Ising model on the ABC-stacked triangular lattice, with J₁, J₂, J₃, J₅, J₆ and J₇

The infinite ABC-stacked triangular lattice consists of the integer points (x, y, z) with x − y ≡ z mod 3, with metric R² = x² + xy + y² + 4z². Each site has a spin σ = ±1, and H = Σ J σᵢσⱼ, counting each pair once, with couplings labelled by symmetry class.

class | R² | example | pairs per site
1 | 3 | (0,0,0) to (1,1,0) | 3
2 | 5 | (0,0,0) to (1,0,1) | 3
3 | 8 | (0,0,0) to (0,2,1) | 3
5 | 11 | (0,0,0) to (2,1,1) | 6
6 | 12 | (0,0,0) to (2,2,0) | 3
7 | 17 | (0,0,0) to (1,3,1), Δz = ±1 | 6

Bound the ground-state energy per site, E₀, for (J₁, J₂, J₃, J₅, J₆, J₇) = (4, −1, −1, 1, 1, 1), (4, 1, 1, −2, 2, 1), (6, 1, 2, 1, 1, 1), (10, −8, 1, 10, 2, 5) and (3, 2, 2, 1, 2, −1).

With spatial averages C = ⟨σᵢσⱼ⟩, the energy per site is E = 3J₁C₁ + 3J₂C₂ + 3J₃C₃ + 6J₅C₅ + 3J₆C₆ + 6J₇C₇. An inequality that holds in every state of a small cluster can be averaged over all the cluster's symmetry images. That makes it a linear constraint on these moments in any configuration, periodic or not. Below, a, b, c, … are the values on a cluster's sites, in order, and brackets give the classes of their pairs. Each step adds a constraint that the last optimum violates, and minimizes E again. The steps were picked from a wider search, with the final certificate known.

For (4, −1, −1, 1, 1, 1), E = 12C₁ − 3C₂ − 3C₃ + 6C₅ + 3C₆ + 6C₇. Term by term, E ≥ −33 at the moments (C₁, C₂, C₃, C₅, C₆, C₇) = (−1, 1, 1, −1, −1, −1).
On the equilateral triangle a (2,−1,0), b (0,0,0), c (1,1,0) [all pairs in class 1], ⟨(a+b+c)²⟩ = 3 + 6C₁ ≥ 1, as the sum is odd, so L₁ = 1 + 3C₁ ≥ 0. It was −2 at the last optimum; now linear programming gives E ≥ −25 at (−1/3, 1, 1, −1, −1, −1).
On the triangle a (−2,1,0), b (0,3,0), c (1,0,1) [ac, bc in class 5; ab in 6], (a+b+c)² ≥ 1 gives L₂ = 1 + 2C₅ + C₆ ≥ 0. It was −2; now E ≥ −19 at (−1/3, 1, 1, −1, 1, −1).
On (2,−1,0), (0,0,0), (1,3,1) [ab in 1; ac, bc in 7], (a+b+c)² ≥ 1 gives L₃ = 1 + C₁ + 2C₇ ≥ 0. It was −4/3; now E ≥ −15 at (−1/3, 1, 1, −1, 1, −1/3).
On (0,0,0), (1,1,0), (1,0,1) [ab in 1; ac, bc in 2], (a+b−c)² ≥ 1 gives L₄ = 1 + C₁ − 2C₂ ≥ 0. It was −4/3; now E ≥ −13 at (−1/3, 1/3, 1, −1, 1, −1/3).
On (0,0,0), (−1,2,0), (2,1,1) [ab in 1; ac, bc in 5], (a+b+c)² ≥ 1 gives L₅ = 1 + C₁ + 2C₅ ≥ 0. It was −4/3, but (−1/3, 1/3, 1, −1/3, −1/3, −1/3) still reaches −13.
On (0,0,0), (2,2,0), (0,2,1) [ac, bc in 3; ab in 6], (a+b−c)² ≥ 1 gives L₆ = 1 − 2C₃ + C₆ ≥ 0. It was −4/3; now E ≥ −11 at (−1/3, 1/3, 1/3, −1/3, −1/3, −1/3).
On a (1,−2,0), b (2,−1,0), c (3,0,0), d (−1,1,1), e (0,2,1) [ab, bc, de in 1; ad, bd, be, ce in 5; ac in 6; ae, cd in 7], ⟨(a+b+c+d+e)²⟩ = 5 + 6C₁ + 8C₅ + 2C₆ + 4C₇ ≥ 1, so L₇ = 2 + 3C₁ + 4C₅ + C₆ + 2C₇ ≥ 0. It was −4/3; now E ≥ −9 at (−1/3, 1/3, 1, −1/3, 1, −1/3).
On a (0,0,0), b (1,1,0), c (−1,2,0), d (1,0,1), e (0,2,1) [ab, ac, bc, de in 1; ad, bd, be, ce in 2; ae, cd in 3], ⟨(a+b+c−d−e)²⟩ = 5 + 8C₁ − 8C₂ − 4C₃ ≥ 1, so L₈ = 1 + 2C₁ − 2C₂ − C₃ ≥ 0. It was −4/3; now E ≥ −17/2 at (−1/3, 1/6, 0, 1/6, −1, −1/3).
On (4,−2,0), (0,0,0), (2,2,0) [all pairs in class 6], (a+b+c)² ≥ 1 gives L₉ = 1 + 3C₆ ≥ 0. It was −2; now E ≥ −8 at (−1/3, 0, 1/3, 0, −1/3, −1/3).
The certificate is E + 8 = L₁ + (3/2)L₃ + (3/4)L₆ + (3/2)L₇ + (3/2)L₈ + (1/4)L₉, in which no term is negative. From above, a search of periodic cells suggests σ = −1 only where y ≡ 0, 1, 3, 6 mod 8 (8-site cell). Per cell 16 of 24, 12 of 24, 8 of 24, 24 of 48, 16 of 24 and 32 of 48 pairs are antiparallel, which matches the optimum, so E₀ = −8.
Relative to the ordering energy (a uniformly random configuration’s energy minus this one’s), 8, the gap went 313%, 213%, 138%, 88%, 63%, 63%, 38%, 13%, 6.3%, 0, and dropping one constraint reopens it to 25% (L₁), 25% (L₃), 13% (L₆), 25% (L₇), 13% (L₈) or 6.3% (L₉). For general couplings the multipliers are J₁ + J₂ − J₅ − J₇ on L₁, (6J₇ − 3J₅)/2 on L₃, (3J₂ − 6J₃)/4 on L₆, 3J₅/2 on L₇, −3J₂/2 on L₈ and (2J₃ + 4J₆ − J₂ − 2J₅)/4 on L₉. Varying J₅ alone, the proof holds for 0 ≤ J₅ ≤ 3/2. Above 3/2 the structure is beaten by σ = −1 only where y ≡ 0 mod 2 (2-site cell), with moments (−1/3, −1/3, 1, −1/3, 1, −1/3).

For (4, 1, 1, −2, 2, 1), E = 12C₁ + 3C₂ + 3C₃ − 12C₅ + 6C₆ + 6C₇. With L₁ to L₉, E ≥ −26 at (−1/3, −1, −1, 1, −1/3, −1/3).
On the sites of L₂, (a+b−c)² ≥ 1 gives L₁₀ = 1 − 2C₅ + C₆ ≥ 0. It was −4/3; now E ≥ −18 at (−1/3, −1, −1, 1, 1, −1/3).
On the sites of L₄, (a+b+c)² ≥ 1 gives L₁₁ = 1 + C₁ + 2C₂ ≥ 0. It was −4/3; now E ≥ −16 at (−1/3, −1/3, −1, 1, 1, −1/3).
On the sites of L₅, (a+b−c)² ≥ 1 gives L₁₂ = 1 + C₁ − 2C₅ ≥ 0. It was −4/3, but (−1/3, −1/3, −1, 1/3, −1/3, −1/3) still reaches −16.
On the sites of L₆, (a+b+c)² ≥ 1 gives L₁₃ = 1 + 2C₃ + C₆ ≥ 0. It was −4/3; now E ≥ −14 at (−1/3, −1/3, −1/3, 1/3, −1/3, −1/3).
On a (−1,−1,0), b (0,0,0), c (1,1,0), d (−2,0,1), e (0,2,1) [ab, bc in 1; ad, ce in 2; bd, be in 3; ac, de in 6; ae, cd in 7], ⟨(a+b+c+d+e)²⟩ = 5 + 4C₁ + 4C₂ + 4C₃ + 4C₆ + 4C₇ ≥ 1, so L₁₄ = 1 + C₁ + C₂ + C₃ + C₆ + C₇ ≥ 0. It was −2/3; now E ≥ −12 at (−1/3, −1/3, 1/3, 1/3, −1/3, −1/3).
The certificate is E + 12 = (3/2)L₁ + (3/2)L₃ + 3L₁₀ + 3L₁₂ + 3L₁₄. Take σ = −1 only where y + 2z ≡ 0, 1 mod 4 (4-site cell). Per cell 8 of 12, 8 of 12, 4 of 12, 8 of 24, 8 of 12 and 16 of 24 pairs are antiparallel, which matches the optimum, so E₀ = −12.
Relative to the ordering energy, 12, the gap went 117%, 50%, 33%, 33%, 17%, 0, and dropping one constraint reopens it to 2.8% (L₁), 12% (L₃), 33% (L₁₂) or 17% (L₁₄). Dropping just L₁₀ costs nothing. For general couplings the multipliers are (2J₁ − J₂ − 2J₃ + 2J₅ + 2J₆ − 2J₇)/2 on L₁, (6J₇ − 3J₃)/2 on L₃, 3J₆ − 3J₃ on L₁₀, (3J₂ − 3J₃)/2 on L₁₁, 3J₃ − 3J₅ − 3J₆ on L₁₂ and 3J₃ on L₁₄. Varying J₂ alone, the proof holds for 1 ≤ J₂ ≤ 4.

For (6, 1, 2, 1, 1, 1), E = 18C₁ + 3C₂ + 6C₃ + 6C₅ + 3C₆ + 6C₇. With L₁ to L₁₄, E ≥ −14 at (−1/3, −1/3, −1, −1/3, 1, −1/3).
On (0,0,0), (2,1,1), (0,2,1) [bc in 1; ac in 3; ab in 5], (a+b+c)² ≥ 1 gives L₁₅ = 1 + C₁ + C₃ + C₅ ≥ 0. It was −2/3; now E ≥ −58/5 at (−1/3, −1/3, −7/15, −1/5, 7/15, −1/3).
On a (1,−2,0), b (2,−1,0), c (0,0,0), d (2,1,1), e (0,2,1) [ab, ac, bc, de in 1; bd, ce in 3; be, cd in 5; ad, ae in 7], ⟨(a+b+c+d+e)²⟩ = 5 + 8C₁ + 4C₃ + 4C₅ + 4C₇ ≥ 1, so L₁₆ = 1 + 2C₁ + C₃ + C₅ + C₇ ≥ 0. It was −2/3; now E ≥ −10 at (−1/3, −1/3, −1/3, −1/3, −1/3, 1/3).
On a (2,−1,0), b (0,0,0), c (1,1,0), d (2,1,1), e (0,2,1) [ab, ac, bc, de in 1; cd, ce in 2; ad, be in 3; ae, bd in 5], ⟨(a+b+c+d+e)²⟩ = 5 + 8C₁ + 4C₂ + 4C₃ + 4C₅ ≥ 1, so L₁₇ = 1 + 2C₁ + C₂ + C₃ + C₅ ≥ 0. It was −2/3; now E ≥ −28/3 at (−1/3, −1/9, −1/9, −1/9, −1/3, −1/9).
The certificate is E + 28/3 = (13/6)L₁ + (1/2)L₇ + (1/6)L₉ + 2L₁₄ + 3L₁₆ + L₁₇. Take σ = −1 only where 2x + z ≡ 0, 1, 3 mod 6 (6-site cell). Per cell 12 of 18, 10 of 18, 10 of 18, 20 of 36, 12 of 18 and 20 of 36 pairs are antiparallel, which matches the optimum, so E₀ = −28/3.
Relative to the ordering energy, 28/3, the gap went 50%, 24%, 7.1%, 0, and dropping one constraint reopens it to 17% (L₁), 7.1% (L₇), 1.0% (L₉), 7.1% (L₁₄), 16% (L₁₆) or 7.1% (L₁₇). The simpler choice of σ = −1 only where y ≡ 0, 1 mod 4 (4-site cell) has moments (−1/3, 1/3, −1/3, −1/3, −1/3, 1/3), so the certificate's nonzero term is L₁₄ = 2/3, and it lies 2·(2/3) = 4/3 above the lower bound.

For (10, −8, 1, 10, 2, 5), E = 30C₁ − 24C₂ + 3C₃ + 60C₅ + 6C₆ + 30C₇. With L₁ to L₁₇, E ≥ −81 at (1, 1, −1, −1, 1, −1).
On (0,0,0), (1,1,0), (0,−1,1) [ab in 1; ac in 2; bc in 5], (b+c−a)² ≥ 1 gives L₁₈ = 1 − C₁ − C₂ + C₅ ≥ 0. It was −2; now E ≥ −51 at (0, 1/2, 0, −1/2, 1, −1/2).
On a (0,0,0), b (2,2,0), c (−2,4,0), d (1,0,1), e (−1,1,1) [de in 1; ad, ae in 2; bd, ce in 5; ab, ac, bc in 6; be, cd in 7], ⟨(b+c+d+e−a)²⟩ = 5 + 2C₁ − 4C₂ + 4C₅ − 2C₆ + 4C₇ ≥ 1, so L₁₉ = 2 + C₁ − 2C₂ + 2C₅ − C₆ + 2C₇ ≥ 0. It was −2; now E ≥ −87/2 at (0, 1/2, −1/2, −1/2, 0, 0).
On a (0,0,0), b (0,3,0), c (1,0,1), d (−1,1,1), e (0,2,1) [cd, ce, de in 1; ac, ad, be in 2; ae in 3; ab in a further class 4, with R² = 9; bc, bd in 5], ⟨(b+c+d−a−e)²⟩ = 5 − 2C₁ − 6C₂ + 2C₃ + 4C₅ − 2C₄ ≥ 1, so 2 − C₁ − 3C₂ + C₃ + 2C₅ − C₄ ≥ 0. On a (0,0,0), b (3,0,0), c (2,−2,1), d (1,0,1), e (0,2,1) [cd, de in 1; ad in 2; ac, ae, bd in 3; ab in 4; bc, be in 5; ce in 6], ⟨(a+b+c−d+e)²⟩ = 5 − 4C₁ − 2C₂ + 2C₃ + 4C₅ + 2C₆ + 2C₄ ≥ 1, so 2 − 2C₁ − C₂ + C₃ + 2C₅ + C₆ + C₄ ≥ 0. Adding these two cancels C₄ and leaves L₂₀ = 4 − 3C₁ − 4C₂ + 2C₃ + 4C₅ + C₆ ≥ 0. It was −1; now E ≥ −42 at (0, 1/2, 0, −1/2, 0, 0).
On a (0,0,0), b (0,3,0), c (1,0,1), d (−1,1,1), e (0,2,1) [cd, ce, de in 1; ac, ad, be in 2; ae in 3; ab in 4; bc, bd in 5], ⟨(b+c+d−a−e)²⟩ = 5 − 2C₁ − 6C₂ + 2C₃ + 4C₅ − 2C₄ ≥ 1, so 2 − C₁ − 3C₂ + C₃ + 2C₅ − C₄ ≥ 0. On a (2,−1,0), b (0,0,0), c (3,0,0), d (1,0,1), e (0,2,1) [ab, ac, de in 1; ad, bd in 2; be, cd in 3; bc in 4; ae, ce in 5], ⟨(a+b+c−d+e)²⟩ = 5 + 2C₁ − 4C₂ + 4C₅ + 2C₄ ≥ 1, so 2 + C₁ − 2C₂ + 2C₅ + C₄ ≥ 0. Adding these two cancels C₄ and leaves L₂₁ = 4 − 5C₂ + C₃ + 4C₅ ≥ 0. It was −1/2; now E ≥ −125/3 at (1/9, 5/9, 1/9, −1/3, −1/3, −1/3).
The certificate is E + 125/3 = (113/12)L₇ + (1/2)L₉ + (11/6)L₁₈ + (67/12)L₁₉ + (2/3)L₂₀ + (5/3)L₂₁. Take σ = −1 only where y ≡ 0, 1, 2 mod 6 (6-site cell). Per cell 8 of 18, 4 of 18, 8 of 18, 24 of 36, 12 of 18 and 24 of 36 pairs are antiparallel, which matches the optimum, so E₀ = −125/3.
Relative to the ordering energy, 125/3, the gap went 94%, 22%, 4.4%, 0.80%, 0, and dropping one constraint reopens it to 14% (L₇), 18% (L₁₉), 1.3% (L₂₀) or 0.80% (L₂₁). Dropping just L₉ or L₁₈ costs nothing. As C₇ = −1/3 − (1/12)L₇ + (1/6)L₉ − (1/6)L₁₈ + (7/12)L₁₉ + (1/6)L₂₀ − (1/3)L₂₁, any configuration within ε of E₀ has −1/3 − (1/5)ε ≤ C₇ ≤ −1/3 + (1/3)ε.

For (3, 2, 2, 1, 2, −1), E = 9C₁ + 6C₂ + 6C₃ + 6C₅ + 6C₆ − 6C₇. With L₁ to L₂₁, E ≥ −43/3 at (1/9, −5/9, −1/3, −1/3, −1/3, 1).
On the sites of L₃, (a+b−c)² ≥ 1 gives L₂₂ = 1 + C₁ − 2C₇ ≥ 0. It was −8/9; now E ≥ −35/3 at (1/9, −5/9, −1/3, −1/3, −1/3, 5/9).
On a (2,−1,0), b (0,0,0), c (3,0,0), d (−1,2,0), e (2,2,0), f (0,3,0), g (3,−1,1), k (1,0,1), l (−1,1,1), m (2,1,1), o (0,2,1), p (1,3,1) [ab, ac, bd, ce, df, ef, gk, gm, kl, km, ko, lo, mo, mp, op in 1; ag, ak, bk, bl, cg, cm, dl, do, em, ep, fo, fp in 2; am, bo, ck, dk, eo, fm in 3; ad, ae, bc, bf, cf, de, go, kp, lm in 4; al, ao, bg, bm, co, cp, dm, dp, eg, ek, fk, fl in 5; af, be, cd, gl, gp, lp in 6; ap, bp, cl, dg, el, fg in 7], ⟨(a+b+c+d+e+f−g+2k−l+2m+2o−p)²⟩ = 21 + 12C₁ + 12C₂ + 24C₃ + 12C₅ + 12C₆ − 12C₇ ≥ 1, so L₂₃ = 5 + 3C₁ + 3C₂ + 6C₃ + 3C₅ + 3C₆ − 3C₇ ≥ 0. It was −2; now E ≥ −31/3 at (−1/9, −4/9, 0, −1/3, −1/3, 4/9).
On a (0,0,0), b (3,0,0), c (1,1,0), d (−1,2,0), e (2,2,0), f (0,3,0), g (1,0,1), k (2,1,1), l (0,2,1), m (1,3,1), add these lines, whose means follow the arrows:
  bc + be + cd + ce + cf + df + ef + gk + gl + kl + km + lm → 12C₁
  bk + cg + ck + cl + dl + ek + em + fl + fm → 9C₂
  bg + cm + dg + el + fk → 5C₃
  4bm + bl + dk + dm + eg + fg → 9C₅
  bd → C₆
  −3am → −3C₇
  bf + de + gm − 3ab → 0, in class 4
Over 2¹⁰ states the least sum is −7, so L₂₄ = 7 + 12C₁ + 9C₂ + 5C₃ + 9C₅ + C₆ − 3C₇ ≥ 0. It was −3; now E ≥ −9 at (−1/3, −1/3, −1/3, 1/3, −1/3, 1/3).
The certificate is E + 9 = (5/4)L₉ + (1/4)L₁₃ + (3/2)L₂₂ + (1/2)L₂₃ + (1/2)L₂₄. Take σ = −1 only where y ≡ 0, 1 mod 4 (4-site cell). Per cell 8 of 12, 4 of 12, 8 of 12, 16 of 24, 8 of 12 and 8 of 24 pairs are antiparallel, and the moments are (−1/3, 1/3, −1/3, −1/3, −1/3, 1/3), so E₀ = −9.
Relative to the ordering energy, 9, the gap went 59%, 30%, 15%, 0, and dropping one constraint reopens it to 25% (L₉), 21% (L₂₂), 11% (L₂₃) or 15% (L₂₄). Dropping just L₁₃ costs nothing. The simpler choice of σ = −1 only where x + z ≡ 0 mod 2 (2-site cell) has moments (−1/3, 1/3, −1, 1/3, 1, 1/3), so the certificate's nonzero terms are L₉ = 4, L₂₃ = 2 and L₂₄ = 4, and it lies (5/4)·4 + (1/2)·2 + (1/2)·4 = 8 above the lower bound.

The searches whose results were kept took 2 s.